Lowest energy at 2 flux quanta per cell in a rectangular lattice with plane group pm

A spinless charge in the infinite plane has H = (−i∇ − A)² + V, with

V = −0.2 C₁ − 0.2 C₂ − 0.1 C₃
C₁ = cos y
C₂ = cos x
C₃ = cos x sin y

The coordinates are the phases bᵢ·r of the cell's reciprocal basis, so ∇² = ∂x² + 0.75∂y², with energies in units of ħ²b₁²/2m. Reciprocal vectors G = (h, j) have integer entries, and |G|² = h² + 0.75j². Lengths are in units of 1/b₁. The field B = curl A is uniform, and B times the cell's area is 2π × 2. Bound the bottom E₀ of the spectrum.

Bounds are rounded outwards (lower ones down, upper ones up) unless marked ≈, and the factors exp(−X/2) and √(1 − exp(−X)) below are rounded up. Percentages come from the printed numbers.

The cell's area is 4π²/√0.75, so B ≈ 0.2756644, and without V the Landau levels are (2n + 1)B. Term by term V ≥ −(0.2×1 + 0.2×1 + 0.1×1) = −0.5, and subdividing the cell proves V ≥ v = −0.424. Hence E₀ ≥ B + v ≥ −0.149. By the diamagnetic inequality, E₀ is also at least its value with no field, which plane waves put above −0.048. To mix the two, let K = (−i∇ − A)² ≥ B and write H = 0.7K + (0.3K + V). The bracket is at least the bottom of −0.3∇² + V, which plane waves put above −0.133. So E₀ ≥ 0.7B − 0.133 ≥ 0.059, better than either.

Let P project on the lowest Landau level. It turns a wave exp(iG·r) into exp(−X/2) times a unitary, with X = |G|²/2B. These are the waves of V and V²:

wave | G² | sum of coefficients' sizes ≤ | X | exp(−X/2) ≤
C₁ | 0.75 | 1 | 1.36 | 0.507
C₂ | 1 | 1 | 1.814 | 0.404
C₃ | 1.75 | 1 | 3.17 | 0.205
C₄ = sin y | 0.75 | 1 | 1.36 | 0.507
C₅ = cos x cos y | 1.75 | 1 | 3.17 | 0.205
C₆ = cos 2y | 3 | 1 | 5.44 | 0.066
C₇ = cos 2x | 4 | 1 | 7.26 | 0.027
C₈ = cos x sin 2y | 4 | 1 | 7.26 | 0.027
C₉ = cos 2x sin y | 4.75 | 1 | 8.62 | 0.014
C₁₀ = cos 2x cos 2y | 7 | 1 | 12.7 | 0.002

So ‖PVP‖ ≤ 0.2×0.507 + 0.2×0.404 + 0.1×0.205 = 0.2027. Each wave leaks out of the level with amplitude √(1 − exp(−X)), so the squared coupling to higher levels is at most (0.2×0.863 + 0.2×0.915 + 0.1×0.979)² ≤ 0.2057. It's also at most ‖PV²P‖, and
V² = 0.0425 + 0.02 C₄ + 0.08 C₅ + 0.0175 C₆ + 0.0225 C₇ + 0.02 C₈ + 0.02 C₉ − 0.0025 C₁₀
makes that at most 0.0425 + 0.02×0.507 + 0.08×0.205 + 0.0175×0.066 + 0.0225×0.027 + 0.02×0.027 + 0.02×0.014 + 0.0025×0.002 ≤ 0.0717. The two blocks of H are at least B − 0.2027 ≥ 0.0729 and 3B + v ≥ 0.4029. The 2×2 matrix with that diagonal and squared coupling 0.0717 gives E₀ ≥ −0.077, which is no improvement. From above, the level's Gaussian state damps each wave by exp(−X). Centred at (0, 0)π, where C₁ ≈ 1.00, C₂ ≈ 1.00 and C₃ ≈ 0, it gives E₀ ≤ 0.192.

The unitaries for (1, 0) and (0, 1) commute up to exp(±2πi × 1/2), so they reduce to 2×2 clock and shift matrices, times phases exp(iθ₁) and exp(iθ₂). Now let P keep N levels. At each θ, Ritz's method gives an upper bound. Any E < (2N + 1)B + v is a lower one if no eigenvalue falls below it on subtracting [PV²P − (PVP)²]/[(2N + 1)B + v − E] (Schur). The best state's energy is stationary in θ, so a grid of half-spacing δ misses it by at most ½Σ|V(G)|(|h| + |j|)²δ² ≈ 0.400δ², an allowance that the lower bounds include.

N | (2N + 1)B + v | E₀ ≥ | E₀ ≤ | width/(B − E₀) | allowance for θ | time
1 | 0.40 | 0.060 | 0.147 | 57% | 0.00034 | 0.3 s
2 | 0.95 | 0.112 | 0.145 | 22% | 0.00034 | 0.2 s
4 | 2.06 | 0.1230 | 0.1268 | 2.5% | 3.8×10⁻⁵ | 0.3 s
8 | 4.26 | 0.12388 | 0.12399 | 0.072% | 3.8×10⁻⁵ | 0.4 s
32 | 17.49 | 0.123889 | 0.123928 | 0.026% | 3.8×10⁻⁵ | 1.6 s

So 0.123889 ≤ E₀ ≤ 0.123928, and the lattice lowers the energy by between 0.151736 and 0.151776. The lowest level's upper bound alone finds 85% of the proved 0.151736. At other fields:

flux quanta | B | E₀ | B − E₀
0 | 0 | [−0.048, −0.047] | [0.047, 0.048]
1 | 0.1378 | [0.026, 0.027] | [0.110, 0.112]
2 | 0.2756644 | [0.123889, 0.123928] | [0.151736, 0.151776]
4 | 0.5513 | [0.341, 0.342] | [0.209, 0.211]